Second-order bounds on the inverse-distance sum at B in H₂BLi

H₂BLi is planar (yz), with B–Li in that order along the twofold axis z. It has B–H = 1.22 Å, B–Li = 2.19 Å and ∠HBLi = 125°. Ĥ is the Coulomb Hamiltonian of 6 electrons (4 more are frozen) in 10 orbitals: 3a₁² 1b₂² 4a₁² of Hartree–Fock (RHF) in cc-pVDZ, and the span of their 7 most occupied MP2 natural virtuals. Its rounded integrals define a finite-basis problem, not the continuum one. Energies are in Eh, with totals counted from E(RHF) = −33.214 Eh. The Fock levels are 3a₁ −0.605 (48% on B), 1b₂ −0.412 (51% on H), 4a₁ −0.260 (67% on B), 1b₁ 0.206 (92% on B), 5a₁ 0.367 (66% on Li), 2b₂ 0.486, 3b₂ 0.574, 6a₁ 0.631 (50% on B), 2b₁ 0.705 and 7a₁ 0.757. Percentages are uncertified weights of orbitals on sets of like atoms and, below, of vectors in excitations i → a of the RHF determinant (only the largest are listed).

ψ is the lowest of 1338 ¹A₁ states (in C₂v), and A is the inverse-distance sum at B, Σ1/r over the active electrons, with r measured from the B nucleus (in a₀⁻¹). Operators are projected on these states. Enclose ⟨A⟩ in ψ with a width quadratic in the error of the trial states φ: the normalized Møller–Plesset wavefunctions through a given order. A sharp floor under the second level may be used. Bounds are rounded outwards. Widths are taken from the printed bounds; other table entries, intermediate steps and diagnostics use unrounded values.

As exceptions, shares of the width and ratios quoted in the text come from the printed numbers. The bound s on the sine of φ's angle to ψ is rounded up.

The one-electron matrix of A has the rounded eigenvalues 0.267, 0.305, 0.35, …, 0.811, 0.82, 0.916. Filling the unrounded ones from either end with 3 pairs gives A₋ = 1.84 ≤ A ≤ A₊ = 5.1. The second ¹A₁ level (89% 4a₁² → 1b₁²), rounded down, is β = 0.265. A verified Cholesky factorization of Ĥ − β plus a rank-one term proves that only ψ lies below it (this step needs the whole matrix, and is not timed below). Let E and a be the means in φ, r = (Ĥ − E)φ, σ = ‖r‖ and f = (A − a)φ. By Temple and Eckart, the sine of φ's angle to ψ is at most s = σ/√(σ² + (β − E)²).

For x ⊥ φ, subtracting [Ĥ, |x⟩⟨φ| − |φ⟩⟨x|] from A leaves ⟨A⟩ unchanged since ψ is an eigenstate (the hypervirial theorem). In φ, the mean becomes a′ = a − 2⟨r, x⟩ and the spread ρ = ‖f − Kx‖, where K is Ĥ − E projected off φ. Splitting ψ along and across φ then puts ⟨A⟩ between a′ ∓ 2sρ + s²(A∓ − a′ ∓ 2σ‖x‖), and solving Kx ≈ f removes the term linear in s.

Order 4 has E = −0.0800 and σ = 0.009321, so s = 0.009321/√(0.009321² + 0.3450²) ≈ 0.0271. It has a = 3.26279, ‖f‖ = 0.5286 and ⟨r, f⟩ = −0.000153. On f, K has mean 0.82657 and root mean square 0.84895, so the best multiple is x = (0.82657/0.84895²) f = 1.15 f, with ρ = 0.5286×√(1 − (0.82657/0.84895)²) ≈ 0.121. With x minimizing ρ among m vectors f, Kf, …:
m | ms | ρ | ‖x‖ | a′ | 2sρ | lower | upper
0 | – | 0.529 | 0 | 3.26279 | 0.0286 | 3.233 | 3.293
1 | 4 | 0.121 | 0.606 | 3.26314 | 0.00651 | 3.255 | 3.271
2 | 10 | 0.0626 | 0.672 | 3.26326 | 0.00338 | 3.2588 | 3.2680
4 | 19 | 0.0155 | 0.720 | 3.26336 | 0.000835 | 3.2614 | 3.2656
8 | 32 | 0.00126 | 0.726 | 3.26342 | 6.82×10⁻⁵ | 3.2622 | 3.2649
16 | 55 | 9.69×10⁻⁶ | 0.726 | 3.26344 | 5.23×10⁻⁷ | 3.2623 | 3.2648

At m = 8 the bounds are 3.26342 − 6.82×10⁻⁵ − 0.000729×(1.423 + 0.014) and 3.26342 + 6.82×10⁻⁵ + 0.000729×(1.837 + 0.014). The two terms in ρ are then 5.1% of the width, against 95% at m = 0. The last x is 56% 4a₁ → 5a₁, 15% 1b₂ → 3b₂ and 15% 3a₁ → 6a₁, and its largest contributions to a′ − a are 0.00020 (4a₁² → 1b₁²), 0.00011 (4a₁ → 5a₁) and 7.2×10⁻⁵ (3a₁ → 6a₁).

Diagonalization gives 3.263452, from which these errors are counted. Each row uses the first m within 15% of its best width, and the last column divides its width by 0.0132, the distance from RHF's 3.2503 to the uncertified true 3.2635 (A₋ or A₊ marks a bound no better than that):
φ | dimension | σ | s | error of a | of the last a′ | width at m = 0 | m used | lower | upper | relative width
RHF | 1 | 0.331 | 0.781 | −0.013 | 0.0029 | 3.3 | 2 | A₋ | 5.0 | 240
order 1 | 86 | 0.103 | 0.293 | −0.011 | 0.00034 | 0.94 | 4 | 3.11 | 3.46 | 27
order 2 | 820 | 0.0434 | 0.126 | −0.0037 | −6.9×10⁻⁵ | 0.33 | 8 | 3.239 | 3.294 | 4.2
order 3 | 1338 | 0.0195 | 0.0565 | −0.0014 | −3.6×10⁻⁵ | 0.14 | 8 | 3.258 | 3.270 | 0.91
order 4 | 1338 | 0.00932 | 0.0271 | −0.00067 | −1.4×10⁻⁵ | 0.060 | 8 | 3.2622 | 3.2649 | 0.20
order 6 | 1338 | 0.00246 | 0.00713 | −0.00017 | −1.7×10⁻⁶ | 0.016 | 16 | 3.26337 | 3.26355 | 0.014
order 8 | 1338 | 0.000744 | 0.00216 | −4.3×10⁻⁵ | −1.9×10⁻⁷ | 0.0046 | 16 | 3.263444 | 3.263461 | 0.0013

From order 1 to order 8, s falls 140-fold, the plain width 200-fold and the corrected one 21000-fold. The RHF value, 3.2502731, is first excluded by order 3, and order 8 proves that correlation in this space raises ⟨A⟩ by 0.013170 to 0.013188 a₀⁻¹. Of the uncertified shift, 0.0132, changes of occupation (chiefly 3a₁ −0.031, 1b₂ −0.032, 4a₁ −0.072, 1b₁ +0.038 and 5a₁ +0.029) supply 0.0049. The other 0.0083 is off-diagonal, A_pq times the density matrix, with its largest terms from 3a₁–6a₁ (2×0.251×0.0116 ≈ 0.0058), 4a₁–5a₁ (2×0.254×0.00722 ≈ 0.0037) and 1b₁–2b₁ (2×0.0843×(−0.00748) ≈ −0.0013).

Changing B–Li from 2.19 Å, with new orbitals, order 8 gives:
B–Li | RHF | range | s | m | ρ | a′ | lower | upper
1.90 Å | 3.308 | [1.87, 5.14] | 0.0030 | 16 | 9.0×10⁻⁶ | 3.316731 | 3.316718 | 3.316748
2.60 Å | 3.191 | [1.79, 5.03] | 0.0017 | 16 | 1.6×10⁻⁵ | 3.2079749 | 3.2079710 | 3.2079799
3.00 Å | 3.15 | [1.73, 4.96] | 0.0016 | 16 | 2.7×10⁻⁵ | 3.1677981 | 3.1677945 | 3.1678026
3.50 Å | 3.114 | [1.66, 4.88] | 0.0025 | 16 | 6.0×10⁻⁵ | 3.126890 | 3.126880 | 3.126901

So ⟨A⟩ falls at each step from 1.90 Å to 3.50 Å.